Beyond T2 with three-electron density matrices: AlF₂⁺ with Al–F at 2.7 Å, (8e, 8o)

The model geometry is linear, with these bond lengths in Å: each Al–F 1.61. From there Al–F1 and Al–F2 are set to 2.7 Å, the pieces moving rigidly. H is the Coulomb Hamiltonian of 8 electrons in the 8 natural orbitals of a ¹Ag CASSCF/cc-pVDZ solution, with 11 inner orbitals (4 ag, 1 b₂g, 1 b₃g, 3 b₁u, 1 b₂u, 1 b₃u) kept full. This finite model is defined by its integrals in double precision, and its lower bounds say nothing about the continuum.

Orbitals (D2h labels; main atomic weights; outer means beyond the valence shells):
1 (b₂u), 2 (b₃u): nonbonding π; F 2p 100%
3 (ag): Al 3sσ
4 (b₁u): σ(Al–F); F 2p 96%
5 (ag): σ*(Al–F); F 2p 92%, Al 3s 8%
6 (b₁u): Al 3pσ
7 (b₂u), 8 (b₃u): outer F pπ

The determinant Φ with occupations |22220000⟩ lies at −440.0686 hartree. E is H's lowest singlet eigenvalue, in millihartree (mEh) from there, and −E will be called the correlation energy. How much of the gap that the two-electron conditions leave do the four three-electron conditions close, and which of them matter?

Energy bounds are rounded outwards (lower ones down, upper ones up). The gaps and percentages that follow come from the printed numbers, except the last sentence's shares, which are rounded to add up to 100%.

⟨H⟩ is linear in the one- and two-electron density matrices (the moments), so its minimum under conditions that every state obeys is a lower bound, here certified in interval arithmetic. The minimizing moments are called the optimum. With annihilators a, occupations n = a†a and their total N, ⟨B†B⟩ ≥ 0 for any linear combination B of monomials aa (D), a†a† (Q) or a†a (G). For aaa (T1) or a†aa (T2), the three-electron terms cancel in ⟨B†B + BB†⟩ ≥ 0. The moments are spin-invariant, and obey the sum rules ⟨X(N − 8)⟩ = ⟨XS_z⟩ = 0 for X = 1 or a†a.

Full CI (276 ¹Ag functions) gives a state Ψ with the leading weights |22220000⟩ 0.533, |22202000⟩ 0.412, |22111100⟩ 0.030, |22020200⟩ 0.012, |22002200⟩ 0.0084, |22012100⟩ 0.0013. With such a weight, Φ may lie well above the Hartree–Fock determinant, which would make relative gaps look smaller. Ψ proves E ≤ −362.3648 and is numerically exact, so a lower bound's gap to that is its own slack. With two-electron moments alone:
conditions | E ≥ | gap | gap over −E | seconds
DQG | −364.057 | 1.6922 | 0.47% | 0.1
DQG+T1 | −363.151 | 0.7862 | 0.22% | 0.2
DQG+T1+T2 | −362.4765 | 0.1117 | 0.031% | 0.9

T1 and T2 each ask only that a sum of two squares be positive. With three-electron moments as further unknowns, each square can be held positive alone: ⟨B†B⟩ ≥ 0 for B of type aaa (D3) and a†a†a† (Q3), which add up to T1, and a†aa (E3) and a†a†a (F3), which add up to T2. The sum rules, now also with X = a†a†aa, tie the 56 electron triples to the 28 pairs. The unknowns grow from 220 to 2,396, and the new conditions are matrices of these sizes, by spatial symmetry.
operators | ag | b₁g | b₂g | b₃g | au | b₁u | b₂u | b₃u
D3, Q3, spin 1/2 | 26 | 16 | 16 | 16 | 16 | 26 | 26 | 26
D3, Q3, spin 3/2 | 6 | 8 | 8 | 8 | 8 | 6 | 6 | 6
E3, F3, spin 1/2 | 80 | 48 | 48 | 48 | 48 | 80 | 80 | 80
E3, F3, spin 3/2 | 32 | 24 | 24 | 24 | 24 | 32 | 32 | 32

Each line below adds some of them to DQG+T1+T2. An eigenvalue is the least value of a condition's mean square over B with coefficients of norm 1, and the last column has those below −10⁻⁵ of the conditions left out, at the optimum found. That optimum is uncertified. Its three-electron moments do not enter ⟨H⟩ and need not be unique, so one violated inequality can sometimes be mended at no cost, even where the whole condition cannot.
added | E ≥ | gap over −E | share of the DQG+T1+T2 gap closed | seconds | eigenvalues
D3 and Q3 | −362.4765 | 0.031% | 0% | 13 | E3 −0.0011, F3 −0.0011
E3 | −362.4049 | 0.011% | 64% | 12 | Q3 −0.0016, F3 −0.0017
F3 | −362.3983 | 0.0092% | 70% | 13 | D3 −0.00052, E3 −0.00054
E3 and F3 | −362.3802 | 0.0042% | 86% | 14 | –
all four | −362.3800 | 0.0042% | 86% | 15 | –

With D3 and Q3, the optimum violates E3, for example on orbitals 3 [Al 3sσ], 5 [σ*(Al–F)] and 6 [Al 3pσ]. Take B₁ = a†₆↓a₆↑a₃↑ and B₂ = a†₅↓a₅↑a₃↑.
rounded mean of | Ψ | optimum
B₁†B₁ = n₃↑n₆↑(1−n₆↓) = n₃↑n₆↑ − n₃↑n₆↑n₆↓ | 0.01015 | 0.01010
B₂†B₂ = n₃↑n₅↑(1−n₅↓) | 0.00205 | 0.00177
B₁†B₂ = n₃↑a†₅↓a†₆↑a₆↓a₅↑ | −0.00451 | −0.00454
In the last column the cross term's size exceeds the Cauchy–Schwarz limit √(0.01010×0.00177) = 0.00423. For B = B₁ + 2B₂, ⟨B†B⟩ = 0.01010 + 4×0.00177 − 4×0.00454 = −0.00098, against 0.00031 in Ψ. T2 lets this pass, because the optimum's ⟨BB†⟩ is about 0.0020, which makes up for it. Imposing this 2×2 block alone gains next to nothing.

With E3, the optimum violates F3, for example on orbitals 1 [nonbonding π], 3 [Al 3sσ], 4 [σ(Al–F)] and 5 [σ*(Al–F)]. Take B₁ = a†₅↑a†₅↓a₁↓, B₂ = a†₄↑a†₄↓a₁↓ and B₃ = a†₁↑a†₃↑a₅↑, with B₁†B₃ = 0.
rounded mean of | Ψ | optimum
B₁†B₁ = n₁↓(1−n₅↑)(1−n₅↓) = n₁↓ − n₁↓n₅↑ − n₁↓n₅↓ + n₁↓n₅↑n₅↓ | 0.54598 | 0.54603
B₂†B₂ = n₁↓(1−n₄↑)(1−n₄↓) | 0.42112 | 0.42097
B₃†B₃ = (1−n₁↑)(1−n₃↑)n₅↑ | 0.00007 | 0.00007
B₁†B₂ = n₁↓a†₄↑a†₄↓a₅↓a₅↑ | −0.47899 | −0.47893
B₂†B₃ = a†₁↓a₄↓a₄↑a†₁↑a†₃↑a₅↑ = −a†₁↑a†₁↓a†₃↑a₅↑a₄↓a₄↑ | 0.00000 | −0.00086
For B = 6B₁ + 7B₂ + 13B₃, the last column gives ⟨B†B⟩ = 36×0.54603 + 49×0.42097 + 169×0.00007 − 84×0.47893 − 182×0.00086 = −0.09020, against 0.06683 in Ψ. T2 lets this pass, because the optimum's ⟨BB†⟩ is about 93, which makes up for it. Imposing this 3×3 block alone gives E ≥ −362.4047, closing 0.5% of the gap of that rung.

With F3, the optimum violates E3, for example on orbitals 3 [Al 3sσ], 4 [σ(Al–F)], 5 [σ*(Al–F)], 6 [Al 3pσ] and 7 [outer F pπ]. Take B₁ = a†₃↓a₄↓a₄↑, B₂ = a†₆↓a₅↓a₄↑ and B₃ = a†₃↓a₇↓a₇↑.
rounded mean of | Ψ | optimum
B₁†B₁ = (1−n₃↓)n₄↑n₄↓ = n₄↑n₄↓ − n₃↓n₄↑n₄↓ | 0.01200 | 0.01205
B₂†B₂ = n₄↑n₅↓(1−n₆↓) | 0.00231 | 0.00235
B₃†B₃ = (1−n₃↓)n₇↑n₇↓ | 0.00002 | 0.00003
B₁†B₂ = n₄↑a†₄↓a†₆↓a₅↓a₃↓ | 0.00490 | 0.00493
B₁†B₃ = (1−n₃↓)a†₄↑a†₄↓a₇↓a₇↑ | 0.00000 | 0.00014
B₂†B₃ = a†₄↑a†₅↓a₆↓a†₃↓a₇↓a₇↑ = −a†₃↓a†₄↑a†₅↓a₇↓a₇↑a₆↓ | 0.00000 | 0.00032
For B = B₁ − 2B₂ + 4B₃, the last column gives ⟨B†B⟩ = 0.01205 + 4×0.00235 + 16×0.00003 − 4×0.00493 + 8×0.00014 − 16×0.00032 = −0.00179, against 0.00196 in Ψ. T2 lets this pass, because the optimum's ⟨BB†⟩ is about 16, which makes up for it. Imposing this 3×3 block alone gains next to nothing.

The optima can be compared with Ψ. In this selection, n with no arrow counts both spins, and S is an orbital's spin.
rounded mean of | Ψ | all four | DQG+T1+T2 | DQG
n₁, n₂ | 1.997 | 1.997 | 1.997 | 1.996
n₃ | 1.926 | 1.926 | 1.926 | 1.921
n₄ | 1.125 | 1.125 | 1.126 | 1.137
n₅ | 0.876 | 0.876 | 0.875 | 0.867
n₆ | 0.073 | 0.073 | 0.073 | 0.077
n₇, n₈ | 0.003 | 0.003 | 0.003 | 0.003
a†₅↑a†₅↓a₄↓a₄↑ | −0.480 | −0.480 | −0.480 | −0.481
a†₆↑a†₆↓a₃↓a₃↑ | −0.138 | −0.138 | −0.138 | −0.152
a†₇↑a†₇↓a₁↓a₁↑ | −0.024 | −0.024 | −0.024 | −0.025
S₄·S₆ | −0.018 | −0.018 | −0.018 | −0.013
S₃·S₅ | −0.017 | −0.017 | −0.017 | −0.012

So −362.3800 ≤ E ≤ −362.3648. The three-electron conditions divide the gap by about 0.1117/0.0152 = 7.3, for 17 times the run time. What is left is the sum of the certificate's squares in Ψ. In the one found, before rounding, F3 holds 56%, E3 holds 42% and the others 2%.